Which solvable potential comes closest to a sum of two powers?

In the continuum in three dimensions, H = −∇² + V(r) (ħ = 1, mass ½), with V(r) = r³ + 15√r. With n radial nodes, bound the levels (n = 0, ℓ = 0), (n = 1, ℓ = 0), (n = 1, ℓ = 1) and (n = 2, ℓ = 0) by pointwise comparison with solvable potentials. Errors, in brackets, are relative to the kinetic energy.

Bounds are rounded outwards (lower ones down, upper ones up); bounds on U − W may have an extra margin. Errors and the gap come from the printed numbers.

Let U be V plus the centrifugal term. If U − W ≥ c everywhere, min–max puts each level above c plus W's level, and U − W ≤ c puts it below. Each c is proved in interval arithmetic, for rounded parameters. Only some of the forms tried are listed. On each side the last is the best, leaving aside any that barely improves on a simpler one. Errors are measured from the middle of the node count's interval.

For n = 0, ℓ = 0, U = r³ + 15√r, and a validated node count gives 16.652 < E < 16.653, with a kinetic energy near 3.89.
- The Coulomb form, W = s(s − 1)/r² − b/r, has the level −b²/(2n + 2s)². With s = 1 and b = 3.55: W = −3.55/r and U − W ≥ 17.738, tightest at r ≈ 0.57. Adding −(3.55/2)² ≈ −3.151 gives E ≥ 14.58 (53%).
- The pseudoharmonic form, W = s(s − 1)/r² + b²r², has the level b(4n + 2s + 1). With s = 0.75 and b = 2.17: W = −0.1875/r² + 4.7089r² and U − W ≥ 9.861, tightest at r ≈ 0.33 and 2.5. Adding 2.17·2.5 ≈ 5.425 gives E ≥ 15.28 (35%).
- The Pöschl–Teller form, W = α²s(s − 1)/sinh²(αr) − α²b(b + 1) sech²(αr), has the level −α²(b − s − 2n)² if b > s + 2n. With α = 0.89, s = 0.91 and b = 4: W = −0.06487299/sinh²(0.89r) − 15.842 sech²(0.89r) and U − W ≥ 23.877, tightest at r ≈ 0.27 and 0.95. Adding −(0.89·3.09)² ≈ −7.563 gives E ≥ 16.31 (8.8%).
- From below, the search found no gain from moving s away from 1 in the Coulomb form.
- The trigonometric Rosen–Morse form, W = s(s − 1)α²/sin²(αr) − bα cot(αr), has the level −b²/(2n + 2s)² + α²(n + s)² inside a wall at π/α. With α = 1.7, s = 1.29 and b = 3.43: W = 1.081149/sin²(1.7r) − 5.831 cot(1.7r) and U − W ≤ 14.144, tightest at r ≈ 0.30 and 0.99. Adding 2.193² − (3.43/2.58)² ≈ 3.042 gives E ≤ 17.19 (14%).
The gap is 23%. This is how far the two best curves lie from U:
r | 0.18 | 0.38 | 0.66 | 1 | 1.4
probability inside r | 2% | 15% | 49% | 83% | 98%
Pöschl–Teller, below | 0.44 | 0.13 | 0.19 | 0.01 | 1.11
trigonometric Rosen–Morse, above | 1.23 | 0.09 | 0.19 | 0.001 | 2.04

For n = 1, ℓ = 0, U = r³ + 15√r, and a validated node count gives 25.570 < E < 25.571, with a kinetic energy near 7.56.
- Pseudoharmonic, with s = 0.79 and b = 2.18: W = −0.1659/r² + 4.7524r² and U − W ≥ 9.65, tightest at r ≈ 0.31 and 2.6. Adding 2.18·6.58 ≈ 14.344 gives E ≥ 23.99 (21%).
- Pöschl–Teller, with α = 0.47, s = 0.9 and b = 12.3: W = −0.019881/sinh²(0.47r) − 36.137031 sech²(0.47r) and U − W ≥ 44.576, tightest at r ≈ 0.25 and 1.5. Adding −(0.47·9.4)² ≈ −19.519 gives E ≥ 25.05 (6.9%).
- Trigonometric Rosen–Morse, with α = 1.3, s = 1.46 and b = 5.45: W = 1.135004/sin²(1.3r) − 7.085 cot(1.3r) and U − W ≤ 17.637, tightest at r ≈ 0.30 and 1.6. Adding 3.198² − (5.45/4.92)² ≈ 9.000 gives E ≤ 26.64 (14%).

For n = 1, ℓ = 1, U = r³ + 15√r + 2/r², and a validated node count gives 30.107 < E < 30.108, with a kinetic energy near 9.63.
- Pseudoharmonic, with s = 1.77 and b = 2.08: W = 1.3629/r² + 4.3264r² and U − W ≥ 12.043, tightest at r ≈ 0.62 and 2.1. Adding 2.08·8.54 ≈ 17.763 gives E ≥ 29.80 (3.2%).
- Pöschl–Teller, with α = 0.22, s = 1.86 and b = 46.3: W = 0.07742064/sinh²(0.22r) − 105.995516 sech²(0.22r) and U − W ≥ 117.072, tightest at r ≈ 0.51 and 1.8. Adding −(0.22·42.44)² ≈ −87.176 gives E ≥ 29.89 (2.3%).
- Trigonometric Rosen–Morse, with α = 1, s = 2.71 and b = 11.1: W = 4.6341/sin²(r) − 11.1 cot(r) and U − W ≤ 19.125, tightest at r ≈ 0.60 and 1.9. Adding 3.71² − (11.1/7.42)² ≈ 11.526 gives E ≤ 30.66 (5.7%).

For n = 2, ℓ = 0, U = r³ + 15√r, and a validated node count gives 34.053 < E < 34.054, with a kinetic energy near 11.7.
- Oscillator, with s = 1 and b = 2.4: W = 5.76r² and U − W ≥ −0.06, tightest at r ≈ 0 and 3.4. Adding 2.4·11 ≈ 26.40 gives E ≥ 26.3 (66%).
- Pseudoharmonic, with s = 0.8 and b = 2.18: W = −0.16/r² + 4.7524r² and U − W ≥ 9.58, tightest at r ≈ 0.31 and 2.6. Adding 2.18·10.6 ≈ 23.11 gives E ≥ 32.6 (12%).
- Pöschl–Teller, with α = 0.29, s = 0.9 and b = 29.5: W = −0.007569/sinh²(0.29r) − 75.668975 sech²(0.29r) and U − W ≥ 84.209, tightest at r ≈ 0.24 and 1.9. Adding −(0.29·24.6)² ≈ −50.894 gives E ≥ 33.31 (6.4%).
- Trigonometric Rosen–Morse, with α = 1.1, s = 1.66 and b = 7.85: W = 1.325676/sin²(1.1r) − 8.635 cot(1.1r) and U − W ≤ 20.91, tightest at r ≈ 0.32 and 2.0. Adding 4.026² − (7.85/7.32)² ≈ 15.06 gives E ≤ 36.0 (17%).

By these comparisons, the step from (n = 1, ℓ = 1) up to (n = 2, ℓ = 0) is between 2.6 and 6.2, which proves their order.